Stark shift of 3,3-dimethyldioxirane at 80 kV/cm

Treat 3,3-dimethyldioxirane (SMILES CC1(C)OO1) as a rigid rotor with principal axes a, b and c, ignoring nuclear spin. Its calculated dipole (B3LYP/def2-SVPD) is 3.04 D along the a axis. With no angular momentum about the field, a state is a function of the field's direction n = (x, y, z) in the frame (a, b, c). In GHz, with its rounded rotational constants, a coupling of 0.5034 per D·kV/cm and L = −i n×∇ on the unit sphere,

H = 6.51 L_x² + 5.88 L_y² + 4.16 L_z² − 122x.

Bound its lowest eigenvalue E, and how well 80 kV/cm orients the dipole. All claims are about this model, not about experiment.

Bounds, including derived ones and any figure marked "at least", are rounded outwards (lower ones down, upper ones up). Gaps and percentages come from the printed bounds.

The field term alone gives E ≥ −122. To use the kinetic energy, take Barta's bound E ≥ min Hψ/ψ with ψ = exp(k·n). The linear part of this local energy is (10.04k_x − 122)x, when k_y = k_z = 0, and the rest is −6.51(n×k)_x² − 5.88(n×k)_y² − 4.16(n×k)_z². Cancelling the linear part, with k ≈ (12.2, 0, 0), proves E ≥ −869, worse than before. The better choice k = (3, 0, 0) has

Hψ/ψ ≈ −91.88x − 37.44y² − 52.92z².

Add 52.93(x² + y² + z² − 1), which is zero, and complete the squares:

52.93(x − 0.8679)² + 15.49y² + 0.01z² − 92.803.

Done in exact fractions, this gives E ≥ −92.81.

From above, k = (3.5, 0, 0) has |⟨n⟩| = coth 2|k| − 1/(2|k|) = 0.857145, with |k| = 3.50000, and energy (0.857145/3.50000)(5.02·3.5² − 122·3.5). Hence E ≤ −89.51.

For a convergent ladder, keep the spherical harmonics up to J, and within the rest replace the field term by its minimum, −122. That lowers H and leaves only shell J + 1 coupled; higher shells lie above 4.16(J + 2)(J + 3) − 122. At J = 0 the coupled levels solve E = −122²/[3(−112.0 − E)], the rest of shell 1 lies at −111.3 and −109.6, and the bound is the least of all these.

J | lower | Ritz (upper) | gap/|E| | time
0 | −146 | 0 | 163% | 5 ms
1 | −131 | −65 | 74% | 5 ms
2 | −109 | −83 | 29% | 6 ms
3 | −92.2 | −88.6 | 4.0% | 6 ms
4 | −89.76 | −89.52 | 0.27% | 8 ms
5 | −89.634 | −89.622 | 0.013% | 9 ms
6 | −89.62879 | −89.62838 | 0.00046% | 10 ms
7 | −89.628651 | −89.628641 | 1.1×10⁻⁵% | 10 ms
8 | −89.628649 | −89.628647 | 2.2×10⁻⁶% | 20 ms

So the exponentials miss E by 3.5% from below and 0.13% from above, and the ladder passes them at J = 3 and J = 4. Second-order perturbation theory, −(122²/10.04)/3 = −494, is too low by at least 400. Harmonic libration about the field, with quanta 31.86 and 37.88, gives half their sum less 122, or −87.13, too high by at least 2.4.

E is concave in the field, and its slope against the relative field is −122⟨cos⟩, for the angle between dipole and field. At 79.2 and 80.8 kV/cm it is at least −88.58379 and −90.6744, against at most −89.62864 midway. So (−88.58379 + 89.62864)/0.01 ≤ 122⟨cos⟩ ≤ (−89.62864 + 90.6744)/0.01, and for 3,3-dimethyldioxirane ⟨cos⟩ lies in [0.85643, 0.85719]. The next eigenvalue of this H, 10.04 above E without a field, lies in [−55.86390, −55.86388] by the last row's matrices, which is 33.7647 to 33.7648 above it.

Gaps and ratios use the printed bounds unless stated. Intermediate decimals and uncertified values are each rounded from full precision. The comparisons with E use the table's best bounds, which are tighter than the worked exponentials'.